One electron on the bare nuclei of C₃H₆O₂ (SMILES COC1CO1)

The 11 nuclei of C₃H₆O₂ are fixed by this idealized Z-matrix, in bohr and degrees:
C1
O2 C1 2.7
C3 O2 2.7 C1 112
C4 C3 2.85 O2 115 C1 −140
O5 C4 2.7 C3 58 O2 105
H6 C1 2.05 O2 110 C3 65
H7 C1 2.05 O2 110 C3 −60
H8 C1 2.05 O2 108 C3 180
H9 C3 2.05 O2 118 C1 70
H10 C4 2.05 C3 118 O5 105
H11 C4 2.05 C3 118 O5 −105
One nonrelativistic electron in ℝ³ has H = −½Δ − Σ Zᵢ/rᵢ in atomic units. We enclose the deepest levels of this ion, C₃H₆O₂³⁹⁺.

Bounds are rounded outwards (lower ones down, upper ones up). Percentages come from the printed numbers.

Near a nucleus Z, the other 10 attract by Φ + U₁ + U₂ + …, where the multipole Uₗ has the angular mean square (Mₗrˡ)²/(2l+1), so M₁ is the field. Its 1s level should be near e = −Z²/2 − Φ. Distances are shown rounded, but all sums use them unrounded.
C1: Φ = 8/2.7 + 6/4.48 + 6/6.86 + 8/5.71 + 3×1/2.05 + 1/5.32 + 1/8.60 + 1/7.34 ≈ 8.484, so e ≈ −26.484. The fields, 1.1 from O2, 0.30 from C3, 0.25 from O5, 0.24 from H6 and 6 more, combine to M₁ = 1.49; M₂ = 0.361 and M₃ = 0.248.
O2: Φ = 2×6/2.7 + 6/4.68 + 8/4.55 + 2×1/3.91 + 1/3.86 + 1/4.09 + 1/6.44 + 1/4.99 ≈ 8.856, so e ≈ −40.856. The fields, 0.82 from C1, 0.82 from C3, 0.39 from O5, 0.27 from C4 and 6 more, combine to M₁ = 1.41; M₂ = 0.452 and M₃ = 0.205.
C3: Φ = 6/4.48 + 8/2.7 + 6/2.85 + 8/2.69 + 1/5.04 + 1/4.96 + 1/6.22 + 1/2.05 + 2×1/4.22 ≈ 10.901, so e ≈ −28.901. The fields, 1.1 from O5, 1.1 from O2, 0.74 from C4, 0.30 from C1 and 6 more, combine to M₁ = 1.34; M₂ = 0.497 and M₃ = 0.318.
C4: Φ = 6/6.86 + 8/4.68 + 6/2.85 + 8/2.7 + 1/7.01 + 1/7.72 + 1/8.37 + 1/4.25 + 2×1/2.05 ≈ 9.254, so e ≈ −27.254. The fields, 1.1 from O5, 0.74 from C3, 0.37 from O2, 0.24 from H10 and 6 more, combine to M₁ = 1.82; M₂ = 0.450 and M₃ = 0.227.
O5: Φ = 6/5.71 + 8/4.55 + 6/2.69 + 6/2.7 + 1/5.23 + 1/6.51 + 1/7.49 + 1/4.06 + 2×1/4.05 ≈ 8.478, so e ≈ −40.478. The fields, 0.83 from C3, 0.82 from C4, 0.39 from O2, 0.18 from C1 and 6 more, combine to M₁ = 1.89; M₂ = 0.409 and M₃ = 0.120.

Cutting space into disjoint balls and their exterior, with Neumann conditions, lowers every level. For a nucleus alone in a ball of radius d, the slopes of hydrogen's regular s and p solutions at Zd give floors, in units of Z²: O (d = 0.7) has its first two levels above −0.503×64 and −0.181×64; C (d = 0.9) has its first two levels above −0.504×36 and −0.183×36; H (d = 0.6) has no level under −2.557. In O2's ball the others attract by at most Σ Z/(distance − 0.7) ≈ 2×6/2 + 6/3.98 + 8/3.85 + 2×1/3.21 + 1/3.16 + 1/3.39 + 1/5.74 + 1/4.29, which rounds up to 11.3. The exterior's potential is harmonic, so it is lowest on some ball's surface. For each ball, here are that attraction, the floors under its first two levels, and the floor under the potential on its surface.
ball | others | first | second | surface
C1 | 12.0 | −30.2 | −18.6 | −18.7
O2 | 11.3 | −43.5 | −22.9 | −22.8
C3 | 15.9 | −34.1 | −22.5 | −22.6
C4 | 13.2 | −31.4 | −19.8 | −19.9
O5 | 10.8 | −43.0 | −22.4 | −22.3
H9 (the worst H) | 12.7 | −15.3 | – | −14.4
So at most 5 levels lie under ρ = −22.9, set by O2's second level, and the ground energy is at least −43.5, against −800 for the united atom.

With that count, Temple's lower bound lies about σ²/(−22.9 − e) under the energy of a trial function with variance σ². A plain 1s has σ² ≈ M₁²/Z² + 9M₂²/2Z⁴ + 45M₃²/Z⁶. The factor 1 + Σ Uₗ(1/(lZ²) + r/((l+1)Z)), over l ≤ L, cancels those multipoles and gains about 9M₁²/4Z⁴ + 15M₂²/2Z⁶ + 525M₃²/8Z⁸.
C1: σ² ≈ 1.49²/36 + 0.361²/288 + 0.248²/1037 ≈ 0.062, and with every remainder bounded it is at most 0.063, costing 0.063/3.58 = 0.018. Polarizing gains 0.0039 + 2.1×10⁻⁵ + 2.4×10⁻⁶, and leaves σ² ≤ 0.0011, 0.00025, 0.00017 for L = 1, 2, 3.
O2: σ² ≈ 1.41²/64 + 0.452²/910 + 0.205²/5825 ≈ 0.031, and with every remainder bounded it is at most 0.032, costing 0.032/18.0 = 0.0018. Polarizing gains 0.0011 + 5.8×10⁻⁶ + 1.6×10⁻⁷, and leaves σ² ≤ 0.00025, 1.9×10⁻⁵, 9.2×10⁻⁶ for L = 1, 2, 3.
C3: σ² ≈ 1.34²/36 + 0.497²/288 + 0.318²/1037 ≈ 0.051, and with every remainder bounded it is at most 0.052, costing 0.052/6.00 = 0.0087. Polarizing gains 0.0031 + 4.0×10⁻⁵ + 4.0×10⁻⁶, and leaves σ² ≤ 0.0011, 0.00023, 9.7×10⁻⁵ for L = 1, 2, 3.
C4: σ² ≈ 1.82²/36 + 0.450²/288 + 0.227²/1037 ≈ 0.093, and with every remainder bounded it is at most 0.093, costing 0.093/4.35 = 0.021. Polarizing gains 0.0058 + 3.3×10⁻⁵ + 2.0×10⁻⁶, and leaves σ² ≤ 0.0017, 0.00038, 0.00031 for L = 1, 2, 3.
O5: σ² ≈ 1.89²/64 + 0.409²/910 + 0.120²/5825 ≈ 0.056, and with every remainder bounded it is at most 0.057, costing 0.057/17.6 = 0.0032. Polarizing gains 0.0020 + 4.8×10⁻⁶ + 5.6×10⁻⁸, and leaves σ² ≤ 0.00030, 3.3×10⁻⁵, 3.0×10⁻⁵ for L = 1, 2, 3.

Lehmann's method treats the 5 functions together: if (H−λ)(H−ρ) is negative on the span of m of them, m levels lie between λ and ρ. Terms between sites are bounded by Cauchy–Schwarz. This and Ritz's upper bounds take 0.6 s of interval arithmetic. The table has each level's enclosure without polarization, its widths before rounding as L grows, and the best enclosure.
level | near | L=0 | widths at L=1, 2, 3 | best | width/Φ
1 | O2 | [−40.8577, −40.8559] | 1×10⁻⁵, 9×10⁻⁷, 4×10⁻⁷ | [−40.8570171, −40.8570166] | 6×10⁻⁶%
2 | O5 | [−40.4810, −40.4777] | 2×10⁻⁵, 2×10⁻⁶, 1×10⁻⁶ | [−40.479739, −40.479737] | 2×10⁻⁵%
3 | C3 | [−28.9093, −28.9006] | 0.0002, 4×10⁻⁵, 2×10⁻⁵ | [−28.90382, −28.90379] | 0.0003%
4 | C4 | [−27.276, −27.254] | 0.0004, 8×10⁻⁵, 6×10⁻⁵ | [−27.26032, −27.26025] | 0.0008%
5 | C1 | [−26.502, −26.483] | 0.0003, 6×10⁻⁵, 4×10⁻⁵ | [−26.48752, −26.48747] | 0.0006%

The O levels spread over at least 0.377, from O2 up to O5. The C levels spread over at least 2.41, from C3 up to C1. To more digits C4's e is in [−27.2544444, −27.2544443], so level 4 lies between 0.00580 and 0.00588 below it. The balls' −43.5 was 6.5% too low.